Octupole sum rules for the m = 1 state of planar hydrogen with flux 1/4, and the bounds that they give

In atomic units and the continuum, H = −½∇² − 1/r in the plane, with an Aharonov–Bohm flux at the origin that shifts each angular momentum m to m + 1/4 (with solutions regular there), and ψ is its nodeless state with m = 1, of energy E = −8/49. The operator W = (x + iy)³ raises its angular momentum by 3. Let w be the weights of the normalized Wψ on the levels of H, continuum included, and ω their energies above E, in units of 2|E|. From the sums t_k = Σw/ωᵏ, bound P = Σwω/(ω² − ν²), this channel's part of the response at the real frequency ν = 1/3; and J = Σwω/(ω² + ν²), this channel's part of the response at the imaginary frequency iν with ν = 1/5. Bounds are rounded outwards. Widths are taken from the printed bounds; other table entries, intermediate steps and diagnostics use unrounded values.

With s = 4r/7, the reduced radial function of Wψ is g = s^(19/4) e⁻ˢ, with the moments ⟨s⁻²⟩ = 16/323, ⟨s⁻¹⟩ = 4/19, ⟨s⟩ = 21/4, ⟨s²⟩ = 483/16 and ⟨s³⟩ = 12075/64. In its channel, K = (H − E)/(2|E|) acts as K sʲg = [(j + 3)sʲ⁻¹ − ½j(j + 17/2)sʲ⁻²]g. Its lowest levels are ω₁ = ½(1 − (7/19)²) = 156/361 and ω₂ = ½(1 − (7/23)²) = 240/529, and the continuum starts at ½. Since Kg = 3g/s, t₋₁ = 12/19 and t₋₂ = 144/323.

Inverse powers stay polynomial (Dalgarno–Lewis). Matching from the top power down gives K⁻¹g = (19/48 + s/4)g, K⁻²g = (4199/11520 + 221s/960 + s²/20)g and K⁻³g = (1258351/2764800 + 66229s/230400 + 359s²/4800 + s³/120)g. So t₁ = 19/48 + 21/16 = 41/24, t₂ = ‖K⁻¹g‖²/‖g‖² = 361/2304 + 133/128 + 483/256 = 3551/1152, and likewise t₃ = 1602007/276480, t₄ = 745916903/66355200 and t₅ ≈ 22.35964. All sums to t₁₈ take 31 ms in exact arithmetic. They are moments in u = 1/ω, which lies between 0 and 361/156. Gauss's rule with k free nodes matches 2k moments, and Radau's, with one more node fixed, matches 2k + 1. If a function's next derivative keeps one sign, so does the error of either.

P is the integral of v/(1 − v/9) over v = u², with weights wω whose moments are t₋₁, t₁, t₃, …; these rules are its Padé approximants. The mean is t₁/t₋₁ = 779/288, and the function is convex, so P ≥ (41/24)/(1 − 779/2592) = 4428/1813 ≈ 2.442. The variance of v is 1.8580. All derivatives are positive, so a node at the end, 1/ω₁² = 130321/24336, gives an upper bound. It takes the share 0.20920 and leaves the rest at 2.0038, so P ≤ (12/19)(0.20920×13.223 + 0.79080×2.5777) ≈ 3.035.
k | last sum used | Gauss | Radau | width/P
1 | t₃ | 2.44 | 3.04 | 21%
2 | t₇ | 2.862 | 2.896 | 1.2%
3 | t₁₁ | 2.8880 | 2.8899 | 0.066%
4 | t₁₅ | 2.889527 | 2.889616 | 0.0031%
The closed-form spectrum gives P = 2.88961 to six digits (uncertified).

J is the integral of v/(1 + v/25) over v = u², with weights wω whose moments are t₋₁, t₁, t₃, …; these rules are its Padé approximants. The mean is t₁/t₋₁ = 779/288, and the function is concave, so J ≤ (41/24)/(1 + 779/7200) = 12300/7979 ≈ 1.542. The odd derivatives are positive, so a node at v = 0 gives a lower bound, with no use of the gap. The other node is t₃/t₁ ≈ 3.3918, so J ≥ (41/24)/(1 + 0.13567) ≈ 1.504.
k | last sum used | Radau | Gauss | width/J
1 | t₃ | 1.504 | 1.542 | 2.5%
2 | t₇ | 1.507234 | 1.507331 | 0.0064%
3 | t₁₁ | 1.50724146 | 1.50724171 | 1.7×10⁻⁵%
The closed-form spectrum gives J = 1.50724 to six digits (uncertified).